TM gap above band 2 of a square photonic crystal of round rods, with plane group p4

Light in the plane of an infinite crystal obeys −∇²E = (2πν)² εE, for the field perpendicular to the plane, where ν is 1 over the vacuum wavelength. The cell is spanned by perpendicular vectors of length 1. With centres in fractional coordinates, ε = 12 in discs of radius 0.08 centred at (0, 1/2) and (1/2, 0); ε = 12 in discs of radius 0.04 centred at (0.15, 3/4), (1/4, 0.15), (3/4, 0.85) and (0.85, 1/4); and ε = 1 elsewhere. Bound max ν₂(k) and min ν₃(k) over the Brillouin zone.

Bounds, including that on |k|, are rounded outwards (lower ones down, upper ones up). So are the percentages that bound gap/midgap, which come from the printed bounds on ν.

Wave vectors are listed in the reciprocal basis, so exp(2πi G·r) is periodic for integers G = (h, j), and |G|² = h² + j². The discs fill f = 2×π×0.08² ≈ 0.04021 and 4×π×0.04² ≈ 0.02011 of the cell. So ε has mean 1.664 and Fourier coefficients 11 × Σ f F S, where F = 2J₁(x)/x at x = 2π|G| × radius, and S is the mean of exp(−2πi G·r) over the centres. These are the first few, with each entry calculated from unrounded values:

G | G² | x | F | S | coefficient
(1, 0) | 1 | 0.50, 0.25 | 0.969, 0.992 | 0, 0.294 | 0.064
(1, 1) | 2 | 0.71, 0.36 | 0.938, 0.984 | −1, 0 | −0.415
(2, 0) | 4 | 1.01, 0.50 | 0.879, 0.969 | 1, −0.655 | 0.249
(2, 1) | 5 | 1.12, 0.56 | 0.850, 0.961 | 0, 0.182 | 0.039
(1, 2) | 5 | 1.12, 0.56 | 0.850, 0.961 | 0, −0.769 | −0.164
(2, 2) | 8 | 1.42, 0.71 | 0.768, 0.938 | 1, 0.309 | 0.404
(3, 0) | 9 | 1.51, 0.75 | 0.741, 0.931 | 0, −0.476 | −0.098

Write [g] for a function's matrix in the kept plane waves. Ritz's method, with [ε], gives upper bounds. By Cauchy–Schwarz, multiplication by a positive g is at least the operator that is [1/g]⁻¹ on those waves and 0 on the rest. Apply that to g = c − ε, with a constant c > 12. The omitted waves then decouple and see ε = c. So replacing [ε] by c − [1/g]⁻¹ gives lower bounds, so long as each omitted wave has |k + G|² ≥ cν².

For example, at k = (1/2, 0) keep the two waves with |k + G|² = 0.25, the next having 1.25. The better standing wave puts 0.0603 + 0.0059 of its square in the discs, so its Ritz value is ν² ≈ 0.25/(0.0662×12 + 0.9338×1), and ν₁ ≤ 0.381. For ν = 0.277, c ≈ 16.29, and the replacement's larger eigenvalue is c − 1/(0.0662×0.23310 + 0.9338×0.065402) ≈ 3.219, at most |k|²/ν² ≈ 3.258. So ν₁ ≥ 0.277 there.

Symmetry and time reversal leave 1/4 of the zone, a triangle with corners Γ = (0, 0), M = (1/2, 1/2) and M′ = (1/2, −1/2). There |k| ≤ 0.7072, so c = (least omitted |G| − 0.7072)²/0.83², rounded down, serves up to ν = 0.83. Where a coarse search puts the edges:

waves | next G² | c | ν₂ at Γ | ν₃ at M | time
13 | 5 | 3.39 | ≤ 0.603, no lower bound | ≤ 0.600, no lower bound | 5 ms
45 | 16 | 15.7 | [0.480, 0.556] | [0.482, 0.594] | 12 ms
137 | 45 | 52.2 | [0.5402, 0.5474] | [0.576, 0.589] | 53 ms
349 | 113 | 142 | [0.5452, 0.5470] | [0.5851, 0.5870] | 0.4 s

With 349 waves, the symmetry points and corners have:

k | vacuum ν² | ν₂ | ν₃
Γ | 0, 1 (×4) | [0.545, 0.547] | [0.775, 0.778]
X = (1/2, 0) | 1/4 (×2), 5/4 (×4) | [0.375, 0.377] | [0.715, 0.718]
M | 1/2 (×4) | [0.455, 0.458] | [0.585, 0.587]

The quadratic form is convex in k. So on a triangle, the top Ritz value in the centre's two lowest states is greatest at a corner, and bounds ν₂ from above. Five triangles give ν₂ ≤ 0.6034:

corners | its ν there
Γ, (1/4, 1/4), (1/4, 0) | 0.5725, 0.5119, 0.5189
Γ, (1/2, 0), (1/4, −1/4) | 0.6034, 0.4392, 0.5140
(1/4, −1/4), (1/2, 0), M′ | 0.5278, 0.4034, 0.5106
(1/4, 0), (1/4, 1/4), (1/2, 0) | 0.5114, 0.5286, 0.3982
(1/4, 1/4), M, (1/2, 0) | 0.5277, 0.5106, 0.4033

For ν₃, take the lower-bound form, replace it by its tangent in k at the centre, and add a large penalty, of rank two, on its own two lowest states there. The least eigenvalue is then at most ν₃², and concave in k, so it's least at a corner. Five triangles give ν₃ ≥ 0.5195:

corners | its ν there
Γ, (1/4, 1/4), (1/2, 0) | 0.7316, 0.6502, 0.6661
Γ, (1/2, 0), (1/4, −1/4) | 0.7315, 0.6672, 0.6506
(1/4, −1/4), (1/2, 0), M′ | 0.6419, 0.6893, 0.5195
(1/4, 1/4), (1/2, 1/4), (1/2, 0) | 0.6309, 0.6464, 0.7029
(1/4, 1/4), M, (1/2, 1/4) | 0.6492, 0.5454, 0.6389

Now bisect the worst cell repeatedly, each half keeping its parent's bound if that is better.

triangles | max ν₂ ≤ | min ν₃ ≥ | gap/midgap ≥ | time
1 + 1 | 0.6471 | 0.3731 | not proved | 0.1 s
5 + 5 | 0.6034 | 0.5195 | not proved | 0.7 s
20 + 20 | 0.5472 | 0.5846 | 6.6% | 3.0 s
80 + 80 | 0.5470 | 0.5851 | 6.7% | 12 s

So 0.5470 < ν < 0.5851 has no TM mode. Conversely ν₂ ≥ 0.5452 at Γ and ν₃ ≤ 0.5870 at M′, which encloses both edges and limits the ratio to 7.4%. Before rounding, the cutoff's uncertainty in those two levels makes up nearly all of the enclosures' combined width. Those two Ritz states hold 82% and 38% of their electric energy where ε = 12.

TE modes fill this gap: band 2 runs from below 0.479 at X = (1/2, 0) to above 0.829 at Γ.

With 145 waves and other sizes:

radius | max ν₂ | min ν₃
0.065, 0.025 | [0.605, 0.620] | [0.641, 0.656]
0.075, 0.035 | [0.558, 0.569] | [0.594, 0.613]
0.085, 0.045 | [0.517, 0.528] | [0.548, 0.565]
0.095, 0.055 | [0.483, 0.493] | [0.504, 0.518]